A particle in a polyiamond of seven triangles

·· ▼A ▲B ▼C ▲D
▼E ▲F ▼G ·· ··

These equilateral triangles of side 1 are joined along their common edges. Bound the lowest eigenvalue λ₁ of the continuum −∇² with hard walls. Then enclose the next levels.

Bounds are rounded outwards (lower ones down, upper ones up), and the tabulated levels μ are rounded down. Gaps and ratios come from the printed bounds.

The area is 7√3/4, so Faber–Krahn gives λ₁ ≥ 5.994. Along the three lattice directions, chord lengths ℓ are at most (2, 2, 2) in B and G; (2, 2, 1) in A, C and F; (2, 1, 1) in D and E. Each chord costs at least π²/ℓ², |∇ψ|² is 2/3 of the three squared derivatives' sum, and no triangle has a smaller Σ1/ℓ² than the first, so λ₁ ≥ (2π²/3)(1/4 + 1/4 + 1/4) ≥ 4.934.

Crouzeix–Raviart functions are linear on each triangle and match only at edge midpoints. Their lowest level μ obeys μu = 16u − 4s, where s sums u over the other edges of an edge's two triangles. By Collatz–Wielandt, the largest s/u for any positive u on the 6 inner edges bounds μ from below:

edge | u | s | s/u ≤
AB | 20 | 23 + 24 = 47 | 2.350
BC | 23 | 20 + 24 + 10 = 54 | 2.348
BG | 24 | 20 + 23 + 13 = 56 | 2.334
CD | 10 | 23 | 2.300
EF | 6 | 13 | 2.167
FG | 13 | 24 + 6 = 30 | 2.308

So μ ≥ 16 − 4×47/20 = 33/5, from AB. Liu's bound 1/λ₁ ≤ 1/μ + (0.1893h)² allows for what such functions miss on triangles of side h. With h = 1 it gives λ₁ ≥ 5.337. From above, take a continuous piecewise linear ψ with these values on the lattice with h = 1/2, where dots lie on the wall:

     ·   ·   ·   ·   ·
       ·  14  16   7   ·
 ·   ·   ·  17   ·   ·   ·
   ·   4   9   ·
     ·   ·   ·

With Σψ² = 887 and Σψψ′ = 1035 over neighbouring pairs, λ₁ ≤ 32(2661 − 1035)/(2661 + 1035) ≤ 14.08. On finer meshes, the same two methods give:

h | edges | μ | lower | upper | gap/upper | time
1/2 | 33 | 9.068 | 8.38 | 14.08 | 40% | 8 ms
1/4 | 150 | 10.05 | 9.82 | 11.60 | 15% | 10 ms
1/8 | 636 | 10.418 | 10.35 | 10.95 | 5.5% | 30 ms
1/16 | 2616 | 10.55 | 10.53 | 10.76 | 2.1% | 0.2 s (also bounding λ₂ to λ₉)

The finest mesh also proves λ₂ ≥ ρ = 16.5. For a normalized trial state u of energy Λ < ρ and a field σ with div σ = −Λu, let η² = ∫|σ − ∇u|². Lehmann–Goerisch gives 1/λ₁ ≤ 1/Λ + ρη²/(Λ²(ρ − Λ)).

degree | triangles | η² | lower | upper Λ | gap/upper | time
2 | 28 | 0.352 | 9.95 | 10.908 | 8.8% | 10 ms
4 | 28 | 0.080 | 10.47 | 10.70 | 2.1% | 20 ms
2 | 76, graded | 0.083 | 10.49 | 10.73 | 2.2% | 10 ms
4 | 124, graded | 0.00041 | 10.6430 | 10.64425 | 0.012% | 30 ms

With λ₆ ≥ 38.8 and five trial states of degree 4, the matrix form of the same bound gives:

level | Liu, h = 1/16 | lower | upper | upper over λ₁'s
2 | 16.58 | 16.7156 | 16.7170 | 1.57
3 | 22.14 | 22.2647 | 22.2656 | 2.09
4 | 28.03 | 28.2179 | 28.2200 | 2.65
5 | 34.17 | 34.466 | 34.483 | 3.24